Saturation field of competing exchange on the stacked martini lattice, J = (0.8, 0.8, −2, 1)

Spins 1/2 sit on the infinite stacked martini lattice (identical layers directly above each other). Its 3D cell has four sites (A1 to A3, B), and B(0,−1,0) is B shifted by (0,−1,0) cells. Each cell's ten bonds form four symmetry classes:
class 1, J₁ = 0.8: A1–A2, A1–A3, A2–A3 (in a layer, making triangles)
class 2, J₂ = 0.8: A1–B(0,−1,0), A2–B(−1,0,0), A3–B (in a layer, making three-arm stars)
class 3, J₃ = −2: A1–A1(0,0,1), A2–A2(0,0,1), A3–A3(0,0,1) (between layers, making chains)
class 4, J₄ = 1: B–B(0,0,1) (between layers, making chains)
H = Σ J Sᵢ·Sⱼ − h Σ Sᶻᵢ counts each bond once, with ħ = 1. Bound h*, the least h at which the fully polarized state is a ground state.

Bounds are rounded outwards (lower ones down, upper ones up), and a tiny safety margin can shift even round values. Gaps come from the printed bounds.

Let p₁, p₂, p₃, p₄ average the singlet projector Π = 1/4 − S·S by class, and n average ν = 1/2 − Sᶻ. A cell's energy exceeds the polarized state's by −2.4 p₁ − 2.4 p₂ + 6p₃ − p₄ + 4hn. Since 0 ≤ Πᵢⱼ ≤ νᵢ + νⱼ, and the antiferromagnetic couplings sum to 2.4 at A1 and 4.4 at B, h* ≤ 4.4.

Give a magnon, or one flipped spin, the amplitudes u = 1, −1, −1, 12 on A1, A2, A3, B, changing sign with each step along the second or third axis. A bond's Π is then (Δu)²/2, and by class Σ(Δu)² is 2 × 2² = 8, 3 × 13² = 507, 3 × 2² = 12 and 576. So h* ≥ (0.8 × 8 + 0.8 × 507 − 2 × 12 + 576)/(2 × 147) = 482/147 > 3.278.

This optimized state lies below the polarized one for h under its entry, by interval arithmetic.
state | h* ≥
one magnon, with Bloch phases (120°, −120°, 180°) per cell | 3.284
A search for compact bound states of two, three or four magnons found none that beats one magnon.

Spread the coefficients of −2.4 p₁ − 2.4 p₂ + 6p₃ − p₄ + 4hn over a cluster to make an operator W, perhaps with added terms whose weights cancel over equivalent places. If W ≥ 0, then summing its symmetry copies shows that no state lies below the polarized one, so h* ≤ h. Here is one of 4 clusters tried with tuned weights, the best trade-off of bound and simplicity in its size range:
I, a class-3 bond with four of its eight neighbours: A1, A1(0,0,1), B(0,−1,0), B(0,−1,1), A2, A3
The table has the best h at which a search by Newton's method certified each, to 0.001, with the number of free weights in brackets.
cluster | sites | equal weights | tuned weights | added pair terms | added three-site terms | gap relative to 3.284 | seconds
I | 6 | 3.301 | 3.285 (5) | 3.285 (11) | 3.285 (20) | 0.030% | 0.8

At h = 3.29, number the sites of I from 1 to 6 and share out these weights evenly:
Π, class 1, total −2.4: −1.6 over 1–5, 1–6; −0.8 over 5–6
Π, class 2, total −2.4: −1.123 over 1–3; −1.277 over 2–4
Π, class 3, total 6: 6 over 1–2
Π, class 4, total −1: −1 over 3–4
ν, A sites, total 9.87: 3.748 over 1; 3.716 over 2; 2.406 over 5, 6
ν, B sites, total 3.29: 1.604 over 3; 1.686 over 4
With 1 to 6 flipped spins, W's lowest levels are 0.0028, 0.0079, 1.5, 3.5, 8.2, 13. Interval Cholesky factorization proves W ≥ 0.0027 outside the polarized state, where it vanishes, so h* ≤ 3.29. The table's 3.285 comes from a separate certificate at that h, with the weights tuned to seven decimals.

The best upper bound is the table's entry for I with tuned weights, whose certificate isn't printed. So 3.284 ≤ h* ≤ 3.285. The two sides are only 0.001 apart.